Inner projections for two charged anyons with statistics parameter 1/3 in a trap

Two anyons in a plane gain the phase exp(iπα), α = 1/3, on exchange, and their wavefunction vanishes at contact. They have H = ½(p₁² + p₂² + r₁² + r₂²) + V in oscillator units, with V = 5/r at distance r. E is the lowest level with relative angular momentum −2 + α and an unexcited centre of mass.

Bounds are rounded outwards (lower ones down, upper ones up). Gaps come from the printed numbers.

Write the state as f(r) times the free r^(5/3) exp(−r²/4). On f, H = 11/3 + K + V, and means ⟨…⟩ have the weight r^(13/3) exp(−r²/2). Here Krᵏ = k rᵏ − k(k + 10/3) rᵏ⁻², so Kr = −(13/3)/r + r and Kr² = −32/3 + 2r². Its levels are 0, 2, 4, 6, … ⟨Krᵏ⟩ = 0 and ⟨r⟩ = μ = √2 Γ(19/6)/Γ(8/3) ≈ 2.204228 give ⟨r⁻¹⟩ = (3/13)μ, ⟨r²⟩ = 16/3, ⟨r³⟩ = (19/3)μ, ⟨r⁴⟩ = 352/9 and ⟨r⁵⟩ = (475/9)μ.

Schwarz's inequality gives V ≥ |g⟩⟨g|/⟨g²/V⟩ for any g. Choosing g = (K − ε)f makes this weaker repulsion solvable: it lifts as many of K's levels above ε as the quadratic form G = ⟨fg⟩ + ⟨g²/V⟩ has negative directions. Try f = 1 + (15/13)r, with Kf = −5/r + (15/13)r and 1/V = r/5:
⟨f²⟩ = ⟨1 + (30/13)r + (225/169)r²⟩ = 1 + (30/13)μ + 1200/169 = 1369/169 + (30/13)μ
⟨f Kf⟩ = ⟨−5/r − 75/13 + (15/13)r + (225/169)r²⟩ = −(15/13)μ − 75/13 + (15/13)μ + 1200/169 = 225/169
⟨rf²⟩ = ⟨r + (30/13)r² + (225/169)r³⟩ = μ + 160/13 + (1425/169)μ = 160/13 + (1594/169)μ
⟨rf Kf⟩ = ⟨−5 − (75/13)r + (15/13)r² + (225/169)r³⟩ = −5 − (75/13)μ + 80/13 + (1425/169)μ = 15/13 + (450/169)μ
⟨r(Kf)²⟩ = ⟨25/r − (150/13)r + (225/169)r³⟩ = (75/13)μ − (150/13)μ + (1425/169)μ = (450/169)μ.
So G ≈ 2.5052 − 15.997ε + 6.6196ε², negative from 0.168 to 2.248. K's next level is 2, so this proves only E − 11/3 ≥ 2. This f has the exact cusp, so (K + V)f = 75/13 + (15/13)r, with mean 2.28146 and variance 0.0827. Temple's bound would need a mean below the free level 2.

At ε = 2.245, two levels must be lifted:
f = 1 + 0.13r − 0.2r²
g ≈ −0.563333/r − 0.111667 − 0.16185r + 0.049r² (used unrounded)
⟨fg⟩ ≈ −0.1861
⟨g²/V⟩ ≈ 0.09738;
f = 1 + r + 0.37r²
g ≈ −4.33333/r − 6.19167 − 1.245r − 0.09065r² (used unrounded)
⟨fg⟩ ≈ ⟨−4.333333/r − 10.525 − 9.04r − 3.626567r² − 0.5513r³ − 0.0335405r⁴⟩ ≈ −61.00515
⟨g²/V⟩ ≈ ⟨3.755556/r + 10.73222 + 9.825347r + 3.240577r² + 0.5345148r³ + 0.0451437r⁴ + 0.001643485r⁵⟩ ≈ 61.00163.
G ≈ [[−0.08872, 0.000142], [0.000142, −0.00352]] is negative definite, so E − 11/3 ≥ 2.245. Bazley's projection on 1, 2, 4, 8 and 16 of K's eigenfunctions gives 2.000, 2.2423, 2.2441, 2.24486 and 2.245062.

Building f from the first n of 1, r, r², …, with Rayleigh–Ritz in the same, encloses E − 11/3. Gaps are relative to V's shift of this level, about 2.25.
n | lower | upper | gap | time
2 | 1.99 | 2.26 | 12% | 8 ms
3 | 2.245115 | 2.245131 | 0.00071% | 9 ms
4 | 2.245125151 | 2.245125225 | 3.3×10⁻⁶% | 10 ms
So 5.911791817 ≤ E ≤ 5.911791892.